Temple's bound by hand for the lowest S level of charges −1, −1, +3 with masses 8, 1, ∞

Particles 1, 2 and 3 have charges −1, −1, +3 and masses 8, 1, ∞, and move in continuous space. With ħ = 1,
H = p₁²/16 + p₂²/2 − 3/r₁ − 3/r₂ + 1/r₁₂,
where r₁ and r₂ are measured from particle 3.
The S sector has L = 0 and even parity. Its continuum starts at E∞ = −36, the 1s energy of the pair (1, 3). Enclose its lowest level E₁ with a single exponential, relative to the binding energy B = E∞ − E₁.

Bounds are rounded outwards (lower ones down, upper ones up). Gaps and the final percentages come from the printed numbers.

The next level. Removing the positive term 1/r₁₂ lowers the first levels to −40.5 (1s1s), −37.125 (1s2s) and −36.5 (1s3s). On 1s1s and 1s2s, r₁₂ has the matrix D ≈ [0.5051, −0.1852; −0.1852, 2.001], and by Cauchy–Schwarz 1/r₁₂ is at least the operator that is D⁻¹ on them and 0 elsewhere (Bazley's projection). Adding D⁻¹ to their energies gives [−38.4506, 0.1897; 0.1897, −36.6077], with eigenvalues −38.470 and −36.588. 1s3s and the higher states stay put, so, rounding down, E₂ ≥ −36.59. With no level in between, (H − E₁)(H + 36.59) ≥ 0, which is Temple's E₁ ≥ ⟨H⟩ − σ²/(−36.59 − ⟨H⟩) for a state with ⟨H⟩ < −36.59 and variance σ².

An uncorrelated function. Take φ = exp(−24r₁ − 2r₂), with θᵢ the angle at particle i:
Hφ/φ = −38 − 1/r₂ + 1/r₁₂.
Here ⟨1/r₂⟩ = 2 and ⟨1/r₁₂⟩ = 4344/2197, so ⟨H⟩ ≈ −38.00000 − 2.00000 + 1.97724 = −38.02276, which rounds up to −38.0227. Also ⟨1/r₁₂²⟩ ≈ 7.60475, ⟨1/r₂²⟩ = 8 and ⟨1/(r₂r₁₂)⟩ = 1200/169. The covariances of 1/r₂ and 1/r₁₂ are
[4.00000, 3.14611; 3.14611, 3.69527].
Weighted by the coefficients in Hφ/φ, the diagonal gives 4.00000 + 3.69527 and the cross terms −6.29222, so σ² ≈ 1.40305. Subtracting 1.40305/1.4327 gives −39.003 ≤ E₁ ≤ −38.0227.

A correlated function. Take φ = exp(−24r₁ − 2.4r₂ + 0.35r₁₂):
Hφ/φ ≈ −38.9489 − 0.6/r₂ + 0.60625/r₁₂ + 1.05 cos θ₁ + 0.84 cos θ₂.
Here ⟨1/r₂⟩ ≈ 2.054, ⟨1/r₁₂⟩ ≈ 2.021, ⟨cos θ₁⟩ ≈ 0.09881 and ⟨cos θ₂⟩ ≈ 0.9881, so ⟨H⟩ ≈ −38.9489 − 1.2324 + 1.2252 + 0.1038 + 0.8300 = −38.0223, which rounds up to −38.022. The covariances of 1/r₂, 1/r₁₂, cos θ₁ and cos θ₂ are
[4.262, 3.285, 0.1369, −0.06051; 3.285, 3.817, −0.005602, −0.05602; 0.1369, −0.005602, 0.3308, −0.002334; −0.06051, −0.05602, −0.002334, 0.002730].
Weighted by the coefficients in Hφ/φ, the diagonal gives 1.534 + 1.403 + 0.365 + 0.002 and the cross terms −2.570, so σ² ≈ 0.734. Subtracting 0.734/1.432 gives −38.535 ≤ E₁ ≤ −38.022.

For scale, a separate calculation with 111 Hylleraas terms gives −38.02789 ≤ E₁ ≤ −38.02778, whose upper end gives B ≈ 2.03. These are several choices of exp(−αr₁ − βr₂ + γr₁₂), some tuned on a coarse grid:
choice | α, β, γ | E₁ ≤ | σ² | E₁ ≥ | gap/B
hydrogenic | 24, 3, 0 | −37.5699 | 7.829 | −45.56 | 3.9
tuned for ⟨H⟩ at γ = 0 | 24, 2, 0 | −38.0227 | 1.40305 | −39.003 | 0.48
tuned for Temple at γ = 0 | 24, 2, 0 | −38.0227 | 1.40305 | −39.003 | 0.48
tuned for ⟨H⟩ | 24, 2, 0 | −38.0227 | 1.40305 | −39.003 | 0.48
tuned for Temple | 24, 2.4, 0.35 | −38.022 | 0.734 | −38.535 | 0.25
exact cusps | 24, 3, 8/9 | −37.982 | 2.324 | −39.652 | 0.82

One more term, ψ = (1 + t f) exp(−24r₁ − 2.4r₂ + 0.35r₁₂), with t chosen for the lower bound:
f | t | E₁ ≤ | σ² | E₁ ≥ | gap/B
r₁₂² | −0.085 | −38.0109 | 0.6454 | −38.466 | 0.22
r₁r₂ cos θ₃ | 0.31 | −38.026 | 0.515 | −38.385 | 0.18
r₂² | 0.23 | −37.975 | 0.719 | −38.495 | 0.26
The table leaves out f = r₁₂, (r₁ − r₂)², r₁r₂, r₁, r₂ and (r₁₂ − r₂), each of which removes under 3% of the lower bound's error. For f = r₁r₂ cos θ₃, in Lehmann's form, E₁ ≥ −36.59 + ‖(H + 36.59)ψ‖²/⟨ψ|H + 36.59|ψ⟩ ≈ −36.59 − (2.785 − 1.355t + 2.199t²)/(1.432 + 0.02499t − 0.04541t²), which at t = 0.31 is at least −38.385.

Measured from −38.02778, that function's upper bound is 0.088% of B higher and its lower bound 18% lower, against 120% without repulsion. Bazley's small matrix itself gives E₁ ≥ −38.48, which is 22% lower.